Building the Kantorovich potential of three electrons on 11 sites of a face-centred cubic lattice

A finite lattice model has three electrons, at most one per site. With coordinates in units of 1/√2, the sites are A (0,2,0), B (1,2,1), C (2,0,2), D (1,1,2), E (2,2,2), F (1,3,2), G (1,0,3), H (0,1,3), J (1,2,3), K (0,3,3), L (2,3,3). The Coulomb pair energy 36/r is rounded to w = 36, 25, 21, 18, 16, 15, 14 at squared distances r² = 1, 2, 3, 4, 5, 6, 7. The mean occupations are ρ = A 0.4, B 0.5, C 0.4, D 0.3, E 0.4, F 0.3, G 0.1, H 0.2, J 0.1, K 0.1, L 0.2. A plan is a mixture of configurations (lists of occupied sites) with these means, and V is the least mean repulsion of any plan. No quantum state with these occupations has less.

The pair energies are
   B  C  D  E  F  G  H  J  K  L
A 36 15 21 18 21 14 16 16 16 14
B    21 36 36 36 18 21 25 21 21
C       36 25 16 36 21 21 14 16
D          36 25 36 36 36 21 21
E             36 21 21 36 21 36
F                16 21 36 36 36
G                   36 25 16 16
H                      36 25 18
J                         36 36
K                            25

Given any potential u on the sites, call a configuration's repulsion minus its sum of u its net energy. If c is the lowest of the 165 net energies, averaging gives V ≥ c + Σ u_i ρ_i. Start from the potential of ρ less the one unit of charge nearest the site (its own first), rounded: u = A 34, B 56, C 37, D 58, E 54, F 50, G 35, H 39, J 51, K 37, L 37. The lowest is BCJ, with c = 67 − 56 − 37 − 51 = −77, so V ≥ −77 + 137.9 = 60.9.

If every lowest configuration has at most k electrons in a set S, but ρ(S) > k, raising u on S by δ gains δ(ρ(S) − k), until a fuller configuration ties. Each step scans many sets for an S with a large gain. It lists the configurations that are lowest, then one that ties with them soonest and its present net energy.
1. S = DEGHKL has ρ = 1.3 but gets none from BCJ. ADF has 1 there, at 67 − 34 − 58 − 50 = −75, so δ = 2. Now u = (34, 56, 37, 60, 56, 50, 37, 41, 51, 39, 39), c = −77, V ≥ 63.5.
2. S = CEFL has ρ = 1.3 but gets at most 1 from ADF, ADL, BCJ, BDK, BDL, BGK, BGL, DEK. BCL has 2 there, at 58 − 56 − 37 − 39 = −74, so δ = 3. Now u = (34, 56, 40, 60, 59, 53, 37, 41, 51, 39, 42), c = −80, V ≥ 64.4.
3. S = BEF has ρ = 1.2 but gets at most 1 from ADF, ADL, BCJ, BCL, BDL, BGL, DEK. BEH has 2 there, at 78 − 56 − 59 − 41 = −78, so δ = 2. Now u = (34, 58, 40, 60, 61, 55, 37, 41, 51, 39, 42), c = −82, V ≥ 64.8.
4. S = ACEG has ρ = 1.3 but gets at most 1 from ADF, BCJ, BCL, BDL, BEH, BGL, DEK. AEH has 2 there, at 55 − 34 − 61 − 41 = −81, so δ = 1. Now u = (35, 58, 41, 60, 62, 55, 38, 41, 51, 39, 42), c = −83, V ≥ 65.1.
5. S = CEF has ρ = 1.1 but gets at most 1 from ADF, AEH, BCJ, BCL, BEG, BEH, BGL, DEK. CEF has 3 there, at 77 − 41 − 62 − 55 = −81, so δ = 2/2 = 1. Now u = (35, 58, 42, 60, 63, 56, 38, 41, 51, 39, 42), c = −84, V ≥ 65.2.

The lowest configurations can now be mixed into ρ, and such a plan attains the bound:
probability | configuration | repulsion | sum of u
0.3 | ADF | 21 + 21 + 25 = 67 | 151
0.2 | BCL | 21 + 21 + 16 = 58 | 142
0.1 | AEH | 18 + 16 + 21 = 55 | 139
0.1 | BCJ | 21 + 25 + 21 = 67 | 151
0.1 | BEG | 36 + 18 + 21 = 75 | 159
0.1 | BEH | 36 + 21 + 21 = 78 | 162
0.1 | CEK | 25 + 14 + 21 = 60 | 144
Hence V = 0.3·67 + 0.2·58 + 0.1·55 + 0.1·67 + 0.1·75 + 0.1·78 + 0.1·60 = 65.2, which is 38.01 below the mean field, Σ_{i<j} w_ij ρ_i ρ_j = 103.21. Relative to that 38.01, the gap was 11% initially, 4.5% after step 1, 1.1% after step 3 and 0.26% after step 4.

Other starting points would have given:
trial potential | u, rounded | lowest | V ≥ | gap
zero | 0, 0, 0, 0, 0, 0, 0, 0, 0, 0, 0 | AGL | 44 | 56%
the Hartree potential Σ_{j≠i} w_ij ρ_j | 54, 74, 57, 83, 76, 75, 68, 64, 84, 63, 65 | BGJ | 48.5 | 44%
the Fermi–Amaldi potential, 2/3 of Σ_{j≠i} w_ij ρ_j | 36, 49, 38, 56, 51, 50, 45, 43, 56, 42, 44 | BGL | 55 | 27%